Three lower bounds compared for a three-term power-law potential in five dimensions

A particle in five dimensions has H = −∇² + V with V = r² − 2r − 16/r (ħ²/2m = 1). E₀ is its lowest energy with angular momentum ℓ = 2. Bound E₀ by a solvable potential, by a factorization and by Temple's inequality.

Bounds are rounded outwards (lower ones down, upper ones up), and energy variances are rounded up. Gaps, percentages and ratios of misses come from the rounded numbers as printed.

Writing ψ = r²Yf(r), with Y a spherical harmonic, makes f a radial function in 9 dimensions, with ∇²f = f″ + 8f′/r and weight r⁸.

The isotonic potential V₀ = 121r²/144 − 147/(16r²) has levels eₙ = (11/12)(4n + 11/2). Since
  r²(V − V₀ + 37/4) = 23r⁴/144 − 2r³ + 37r²/4 − 16r + 147/16 = (r − 3/2)²[(23/144)(r − 219/46)² + 41/11040] + (169/240)(r − 63/52)² ≥ 0
min–max gives E₀ ≥ 121/24 − 37/4 = −101/24.

For real W(r), integrating ‖f′ + Wf‖² by parts gives H = A†A + U, with A = d/dr + W and U = V + div W − W², where div W = W′ + 8W/r (it is enough to treat f that vanish near r = 0). As A†A ≥ 0, E₀ ≥ inf U, and a number lies under U if the difference can be written with no negative term. With W = kr + b + a/r, U = (1 − k²)r² − (2bk + 2)r − 2ak − b² + 9k + (−2ab + 8b − 16)/r + (7a − a²)/r², and inf U is largest near a = 0.417, b = 1.15 and k = 0.662. For W = 13r/20 + 47/40 + 2/(5r),
  div W = 117/20 + 47/(5r) + 14/(5r²) and W² = 169r²/400 + 611r/400 + 3041/1600 + 47/(50r) + 4/(25r²)
  U = 231r²/400 − 1411r/400 + 6319/1600 − 377/(50r) + 66/(25r²)
  r²(U + 391/100) = 231r⁴/400 − 1411r³/400 + 503r²/64 − 377r/50 + 66/25 = (r − 2)²[(231/400)(r − 487/462)² + 403/73920] + (361/11200)(r − 24/19)² ≥ 0
so E₀ ≥ −391/100 = −3.91.

Let E₁ be the next level in this sector. The isotonic potential V₀ = 81r²/100 − 901/(100r²) has levels eₙ = (9/10)(4n + 28/5). Since
  r²(V − V₀ + 28/3) = 19r⁴/100 − 2r³ + 28r²/3 − 16r + 901/100 = (r − 4/3)²[(19/100)(r − 224/57)² + 8888/4275] + 16r/675 + 263/2700 ≥ 0
min–max gives E₁ ≥ 216/25 − 28/3 = −52/75 > −3/4. If E₁ ≥ ρ, then (H − E₀)(H − ρ) ≥ 0, so a state of mean energy η < ρ and variance σ² gives Temple's bounds η − σ²/(ρ − η) ≤ E₀ ≤ η.

For f = (1 + 3r)φ with φ = e^(−3r), (H + 4)f = (3r³ − 5r² − 17r + 37 − 16/r)φ. Averaging over the normalized φ², ⟨rⁿ⁺¹⟩/⟨rⁿ⟩ = (n + 9)/6, so ⟨1/r²⟩ = 9/14, ⟨1/r⟩ = 3/4, ⟨r⟩ = 3/2, ⟨r²⟩ = 5/2, ⟨r³⟩ = 55/12, ⟨r⁴⟩ = 55/6, ⟨r⁵⟩ = 715/36 and ⟨r⁶⟩ = 5005/108. Then
  ‖f‖² = ⟨9r² + 6r + 1⟩ = 45/2 + 9 + 1 = 65/2
  (f, (H + 4)f) = ⟨9r⁴ − 12r³ − 56r² + 94r − 11 − 16/r⟩ = 165/2 − 55 − 140 + 141 − 11 − 12 = 11/2
  ‖(H + 4)f‖² = ⟨9r⁶ − 30r⁵ − 77r⁴ + 392r³ − 177r² − 1098r + 1913 − 1184/r + 256/r²⟩ = 5005/12 − 3575/6 − 4235/6 + 5390/3 − 885/2 − 1647 + 1913 − 888 + 1152/7 = 1021/84
so η = −4 + (11/2)/(65/2) = −249/65 and σ² = (1021/84)/(65/2) − (11/65)² < 0.346. Thus E₀ ≥ −249/65 − 0.346/(−3/4 + 249/65) > −3.944.

So −3.910 ≤ E₀ ≤ −3.830, a gap of 1.2% of the kinetic energy (6.56). Numerically (uncertified) E₀ ≈ −3.8800. On the same scale the lower bounds −4.209, −3.910 and −3.944 miss it by 5.0%, 0.46% and 0.98%, and the upper by 0.76%. Here the factorization comes 0.064/0.03 ≈ 2.1 times closer than Temple's inequality.